Two-electron density-matrix bounds for quartet MnSi at 3.2 Å, (11e, 10o)

The bond is stretched from 2.23 to 3.2 Å. H is the Coulomb Hamiltonian of 11 electrons in the 10 natural orbitals of a ⁴A₂ CASSCF/cc-pVDZ solution, with 14 inner orbitals (8 a₁, 3 b₁, 3 b₂) kept full. This finite model is defined by its integrals in double precision, and its lower bounds say nothing about the continuum.

Orbitals (C2v labels; main atomic weights):
1 (a₁): Si 3sσ
2 (a₁): σ; Mn 4s 69%, Si 3p 26%
3 (b₁), 4 (b₂): π; Mn 3d 53%, Si 3p 46%
5 (a₁): Mn 3dσ
6 (a₁), 7 (a₂): Mn 3dδ
8 (b₁), 9 (b₂): π*; Si 3p 52%, Mn 3d 46%
10 (a₁): σ*; Si 3p 56%, Mn 4s 19%, non-valence 25%

The determinant Φ with occupations |2222111000⟩ and unpaired spins up lies at −1438.2161 hartree. E is H's lowest quartet eigenvalue, in millihartree (mEh) from there, and −E will be called the correlation energy. How closely does each positivity condition bound E, and what does it forbid?

Energy bounds are rounded outwards (lower ones down, upper ones up). The gaps and percentages that follow come from the printed numbers, and are rounded down where marked ≥.

⟨H⟩ is linear in the one- and two-electron density matrices (the moments), so its minimum under conditions that every state obeys is a lower bound, here certified in interval arithmetic. The minimizing moments are called the optimum. With annihilators a, occupations n = a†a and their total N, ⟨B†B⟩ ≥ 0 for any linear combination B of monomials aa (D), a†a† (Q) or a†a (G). For aaa (T1) or a†aa (T2), the three-electron terms cancel in ⟨B†B + BB†⟩ ≥ 0. T2′ is ⟨B†B + CC†⟩ ≥ 0, where C is of type a†aa and B adds single annihilators to it. The moments are averaged over the quartet (Ψ's below, too), and obey the sum rules ⟨S²⟩ = 15/4 and ⟨X(N − 11)⟩ = 0 for X = 1 or a†a. So the 11 electrons form 16 singlet and 39 triplet pairs, and the 9 holes 21/2 and 51/2. The 755 distinct moments fill blocks of these sizes.
operators | A₁ | A₂ | B₁ | B₂
D, Q, spin 0 | 22 | 9 | 12 | 12
D, Q, spin 1 | 12 | 9 | 12 | 12
G, spin 0 | 34 | 18 | 24 | 24
G, spin 1 | 34 | 18 | 24 | 24
T1, spin 1/2 | 93 | 73 | 82 | 82
T1, spin 3/2 | 24 | 32 | 32 | 32
T2, spin 1/2 | 284 | 220 | 248 | 248
T2, spin 3/2 | 117 | 105 | 114 | 114

H couples Φ by V = 377 mEh to a function with occupations |2211111110⟩ that lies Δ = 505 above it, so those two alone reach about Δ/2 − √(V² + Δ²/4) = −201. Full CI (5,008 ⁴A₂ functions) gives a state Ψ with the leading weights |2211111110⟩ 0.135, |2212111100⟩ 0.102, |2221111010⟩ 0.102, |2222111000⟩ 0.101, |2201111210⟩ 0.076, |2210111120⟩ 0.076 and occupations 1.997, 1.726, 1.087, 1.087, 1.000, 1.000, 1.000, 0.913, 0.913, 0.277. With such a weight, Φ may lie well above the Hartree–Fock determinant, which would make relative gaps look smaller. Ψ proves E ≤ −529.567 and is numerically exact, so a lower bound's gap to that is its own slack. Among cheaper upper bounds, CISD (250 functions) gives −385, CISDT (1,268 functions) gives −473 and CISDTQ (3,113 functions) gives −516.2, with excitations counted by orbital occupations.

In the ladder, Pauli caps each spin orbital at one electron. An eigenvalue is the least value of a condition's mean square over B with coefficients of norm 1, and the last column has those below −10⁻⁵ of the next two conditions, at each optimum.
conditions | E ≥ | gap | gap over −E | seconds | eigenvalues
D | −11289 | 10759.433 | 2032% | 0.2 | Q −4.5, G −17
D+Pauli | −9897 | 9367.433 | 1769% | 0.2 | Q −1.0, G −6.6
DQ | −5070 | 4540.433 | 857% | 0.4 | G −3.3, T1 −0.50
DG | −576.9 | 47.333 | 8.9% | 0.4 | Q −0.19, T1 −0.15
DQG | −541.13 | 11.563 | 2.2% | 0.5 | T1 −0.091, T2 −0.13
DQG+T1 | −535.81 | 6.243 | 1.2% | 1.4 | T2 −0.020, T2′ −0.044
DQG+T2 | −531.71 | 2.143 | 0.40% | 11 | T1 −0.0026, T2′ −0.0071
DQG+T1+T2 | −531.477 | 1.910 | 0.36% | 14 | T2′ −0.0060
DQG+T1+T2′ | −530.526 | 0.959 | 0.18% | 15 | –

D alone lets orbital 1 [Si 3sσ] hold 4.84 electrons, and Pauli closes 13% of the D gap.

The D+Pauli optimum violates Q, for example on orbital 1 [Si 3sσ]. For B = a†₁↑a†₁↓, B†B = (1−n₁↑)(1−n₁↓) = 1 − n₁↑ − n₁↓ + n₁↑n₁↓ has the mean 0.001 in Ψ, but −0.777 in that optimum. In all, Q closes 52% of the D+Pauli gap. Imposing this inequality alone gives E ≥ −9668, or 4.7% of the gain from Q.

The DQ optimum violates G, for example on orbitals 2 [σ] and 5 [Mn 3dσ]. For B = a†₂↑a₅↑, B†B = (1−n₂↑)n₅↑ = n₅↑ − n₂↑n₅↑ has the mean 0.073 in Ψ, but −1.006 in that optimum. In all, G closes 99.7% of the DQ gap. Imposing this inequality alone gains next to nothing. All of G on these 2 orbitals gains next to nothing.

The DG optimum violates Q, for example on orbitals 1 [Si 3sσ], 3 [π] and 8 [π*]. Take B₁ = a†₃↑a†₈↓ and B₂ = a†₁↑a†₁↓.
rounded mean of | Ψ | DG
B₁†B₁ = (1−n₃↑)(1−n₈↓) = 1 − n₃↑ − n₈↓ + n₃↑n₈↓ | 0.067 | 0.067
B₂†B₂ = (1−n₁↑)(1−n₁↓) = 1 − n₁↑ − n₁↓ + n₁↑n₁↓ | 0.001 | 0.041
B₁†B₂ = a₈↓a₃↑a†₁↑a†₁↓ = a†₁↑a†₁↓a₈↓a₃↑ | 0.000 | −0.093
In the last column the cross term's size exceeds the Cauchy–Schwarz limit √(0.067×0.041) = 0.052. For B = B₁ + B₂, ⟨B†B⟩ = 0.067 + 0.041 − 2×0.093 = −0.078, against 0.068 in Ψ. In all, Q closes 76% of the DG gap. Imposing this 2×2 block alone gains next to nothing. All of Q on these 3 orbitals gives E ≥ −571.6, or 15% of the gain from Q.

The DQG optimum violates T1, for example on orbitals 3, 4 [π] and 6, 7 [Mn 3dδ]. Take B₁ = a₇↓a₄↑a₃↑ and B₂ = a₇↓a₇↑a₆↑ (braces are anticommutators).
rounded mean of | Ψ | DQG
{B₁†, B₁} = n₃↑n₄↑n₇↓ + (1−n₃↑)(1−n₄↑)(1−n₇↓) = 1 − n₃↑ − n₄↑ − n₇↓ + n₃↑n₄↑ + n₃↑n₇↓ + n₄↑n₇↓ | 0.267 | 0.212
{B₂†, B₂} = n₆↑n₇↑n₇↓ + (1−n₆↑)(1−n₇↑)(1−n₇↓) | 0.000 | 0.001
{B₁†, B₂} = [n₇↓ + (1−n₇↓)]a†₃↑a†₄↑a₇↑a₆↑ = a†₃↑a†₄↑a₇↑a₆↑ | 0.000 | 0.105
In the last column the cross term's size exceeds the Cauchy–Schwarz limit √(0.212×0.001) = 0.015. For B = B₁ − 2B₂, ⟨B†B + BB†⟩ = 0.212 + 4×0.001 − 4×0.105 = −0.204, against 0.267 in Ψ. In all, T1 closes 46% of the DQG gap. Imposing this 2×2 block alone gives E ≥ −541.06, or 1.3% of the gain from T1. All of T1 on these 4 orbitals gives E ≥ −541.04, or 1.7% of that gain.

The DQG optimum violates T2, for example on orbitals 3, 4 [π] and 9 [π*]. Take B₁ = a†₃↓a₄↓a₄↑ and B₂ = a†₃↓a₉↓a₉↑.
rounded mean of | Ψ | DQG
{B₁†, B₁} = (1−n₃↓)n₄↑n₄↓ + n₃↓(1−n₄↑)(1−n₄↓) = n₃↓ − n₃↓n₄↑ − n₃↓n₄↓ + n₄↑n₄↓ | 0.294 | 0.427
{B₂†, B₂} = (1−n₃↓)n₉↑n₉↓ + n₃↓(1−n₉↑)(1−n₉↓) | 0.305 | 0.189
{B₁†, B₂} = [(1−n₃↓) + n₃↓]a†₄↑a†₄↓a₉↓a₉↑ = a†₄↑a†₄↓a₉↓a₉↑ | −0.296 | −0.309
In the last column the cross term's size exceeds the Cauchy–Schwarz limit √(0.427×0.189) = 0.284. For B = 2B₁ + 3B₂, ⟨B†B + BB†⟩ = 4×0.427 + 9×0.189 − 12×0.309 = −0.299, against 0.369 in Ψ. In all, T2 closes 81% of the DQG gap. Imposing this 2×2 block alone gives E ≥ −541.11, or 0.2% of the gain from T2. All of T2 on these 3 orbitals gives E ≥ −541.02, or 1.2% of that gain.

The DQG+T1 optimum violates T2, for example on orbitals 1 [Si 3sσ] and 8 [π*]. For B = a†₁↓a₈↓a₁↑, {B†, B} = n₁↑(1−n₁↓)n₈↓ + (1−n₁↑)n₁↓(1−n₈↓) = n₁↓ − n₁↑n₁↓ + n₁↑n₈↓ − n₁↓n₈↓ has the mean 0.0003 in Ψ, but −0.0010 in that optimum. In all, T2 closes 69% of the DQG+T1 gap. Imposing this inequality alone gains next to nothing. All of T2 on these 2 orbitals gains next to nothing.

T2′ closes 50% of the DQG+T1+T2 gap. Its eigenvalue −0.0060 at that optimum belongs to B = 0.71 a₂↑ − 0.29 n₁₀↓a₂↑ + 0.28 a₁₀↑ − 0.25 n₂↓a₂↑ + 0.16 a†₂↓a₁₀↓a₁₀↑ + …

The optima's moments, here and above, are uncertified. In this selection, n with no arrow counts both spins, and S is an orbital's spin.
rounded mean of | Ψ | DQG+T1+T2′ | DQG+T1 | DQG | DQ
n₁ | 1.997 | 1.995 | 1.989 | 1.986 | 1.013
n₂ | 1.726 | 1.719 | 1.723 | 1.717 | 1.343
n₃, n₄ | 1.087 | 1.103 | 1.117 | 1.146 | 1.000
n₅ | 1.000 | 1.003 | 1.009 | 1.007 | 1.009
n₆ | 1.000 | 1.003 | 1.006 | 1.004 | 1.253
n₇ | 1.000 | 1.003 | 1.006 | 1.004 | 1.247
n₈, n₉ | 0.913 | 0.894 | 0.867 | 0.846 | 1.000
n₁₀ | 0.277 | 0.283 | 0.301 | 0.299 | 1.136
a†₈↑a†₈↓a₃↓a₃↑ | −0.296 | −0.296 | −0.293 | −0.309 | −0.716
a†₁₀↑a†₁₀↓a₂↓a₂↑ | −0.237 | −0.239 | −0.263 | −0.305 | 0.000
a†₁₀↑a†₁₀↓a₁↓a₁↑ | −0.033 | −0.033 | −0.052 | −0.055 | 0.000
S₆·S₇ | 0.250 | 0.248 | 0.246 | 0.248 | 0.000
S₅·S₆ | 0.250 | 0.248 | 0.247 | 0.247 | 0.000

So −530.526 ≤ E ≤ −529.567. CISD provably holds at least 385/541.13 ≥ 71.1% of the correlation energy by DQG, and 385/530.526 ≥ 72.5% by DQG+T1+T2′.